A four-state model of the spin population of H in quartet VH⁺, bounded by hand

VH⁺ has a bond of 1.64 Å, with z pointing from V to H. Take the Coulomb Hamiltonian Ĥ of 5 electrons (18 more are frozen) in 7 orbitals: 6σ² 1δ¹ 3π² of Hartree–Fock (ROHF) in def2-TZVP, and the 3 virtual combinations closest to the MINAO space. A is the spin population of H, n↑ − n↓ on that atom for the largest S_z. Atomic orbitals are the valence MINAO functions, projected on the active orbitals and Löwdin-orthogonalized.

Keep only the ROHF determinant Φ and the normalized parts 6σ² → 8σ² of ĤΦ, 6σ → 8σ of AΦ and 6σ² → 7σ 8σ of ĤΦ. In that order, rounding defines a finite model. With rows separated by semicolons, the energy above Φ's, in 0.01 Eh, is
H = [0, 7, 2, 4; 7, 93, −2, −7; 2, −2, 27, 0; 4, −7, 0, 72],
and A = 0.01B, with
B = [0, 0, 44, 0; 0, 0, −44, 0; 44, −44, 37, −18; 0, 0, −18, 0].
Enclose ⟨B⟩ in the lowest eigenvector ψ of H, whose eigenvalue is E₀. Bounds are rounded outwards.

The bounds on s² and 2sΔ, and the second proof's energy U, are rounded up before they are used. Widths and the percentage come from the printed numbers.

Without its first row and column, H has Gershgorin discs that start at 93 − 2 − 7 = 84, 27 − 2 = 25 and 72 − 7 = 65. By interlacing, its second eigenvalue is at least β = 25. The discs of B give −69 ≤ B ≤ 143. A trial vector with mean energy U and variance σ² is within an angle of ψ whose sine s obeys s² ≤ σ²/(σ² + (β − U)²). If B has mean b and variance Δ² in it, splitting ψ along and across it gives b − 2sΔ − s²(b + 69) ≤ ⟨B⟩ ≤ b + 2sΔ + s²(143 − b).

Φ itself has U = b = 0, σ² = 7² + 2² + 4² = 69 and Δ² = 44² = 1936. So s² ≤ 69/(69 + 25²) ≈ 0.0995, 2sΔ ≤ 27.8, and ⟨B⟩ lies in [−35, 43].

First-order perturbation theory gives (1, −7/93, −2/27, −4/72), and 20 times that rounds to v = (20, −2, −1, −1). Then v·v = 406, Hv = (−20, −37, 17, 22) and Bv = (−44, 44, 949, 18), so U = −365/406 ≈ −0.89901, σ² = 2542/406 − U² ≈ 5.4529, b = −1935/406 ≈ −4.766 and Δ² = 904797/406 − b² ≈ 2206. So s² ≤ 5.4529/(5.4529 + 25.899²) ≈ 0.00807, 2sΔ ≤ 8.44, and ⟨B⟩ lies in [−14, 5].

Correcting each entry but the first by its residual over H_ii − U gives (20, −2 + 38.8/93.9, −1 − 16.1/27.9, −1 − 21.1/72.9), and 5 times that rounds to v = (100, −8, −8, −6). Then v·v = 10164, Hv = (−96, 14, 0, 24) and Bv = (−352, 352, 4564, 144), so U = −9856/10164 ≈ −0.9696970, σ² = 9988/10164 − U² ≈ 0.042372, b = −75392/10164 ≈ −7.418 and Δ² = 21098640/10164 − b² ≈ 2021. So s² ≤ 0.042372/(0.042372 + 25.97²) ≈ 6.29×10⁻⁵, 2sΔ ≤ 0.714, and ⟨B⟩ lies in [−8.2, −6.6].

A second proof needs no gap. If H + λB − L is positive, its mean in ψ gives λ⟨B⟩ ≥ L − E₀ ≥ L − U, with U = −0.96969 from the last v. Each L is just under the lowest eigenvalue of H + λB, found numerically, at the best of 12 round λ of each sign. For λ = 0.005 and L = −1.00814 that matrix is [1.00814, 7, 2.22, 4; 7, 94.00814, −2.22, −7; 2.22, −2.22, 28.19314, −0.09; 4, −7, −0.09, 73.00814]. Eliminating from the last row up, exactly but shown rounded, leaves [0.788986, 7.383519, 2.224931; 7.383519, 93.336982, −2.228629; 2.224931, −2.228629, 28.193029], then [0.6134, 7.559397; 7.559397, 93.160811], and finally 0.6134 − 7.559397²/93.160811 ≈ 4×10⁻⁶. All pivots are positive, so ⟨B⟩ ≥ (−1.00814 + 0.96969)/0.005 = −7.69.

For λ = −0.002 and L = −0.95634 that matrix is [0.95634, 7, 1.912, 4; 7, 93.95634, −1.912, −7; 1.912, −1.912, 27.88234, 0.036; 4, −7, 0.036, 72.95634]. Eliminating from the last row up, exactly but shown rounded, leaves [0.737031, 7.383791, 1.910026; 7.383791, 93.284705, −1.908546; 1.910026, −1.908546, 27.882322], then [0.606188, 7.514533; 7.514533, 93.154065], and finally 0.606188 − 7.514533²/93.154065 ≈ 7×10⁻⁶. All pivots are positive, so ⟨B⟩ ≤ (−0.95634 + 0.96969)/(−0.002) = −6.675.

The second proof's interval is 1.6 times narrower than the first proof's best. Together they put ⟨B⟩ in [−7.69, −6.675], and this model's ⟨A⟩ in [−0.0769, −0.06675]. Diagonalization (uncertified) gives E₀ = −0.97041, a second eigenvalue of 27.1 against β = 25, and ⟨B⟩ = −7.185, of whose size the width is 14%. With all ⁴A₂ states of these orbitals, ⟨A⟩ would be −0.067; the bounds cover neither the truncation nor the rounding.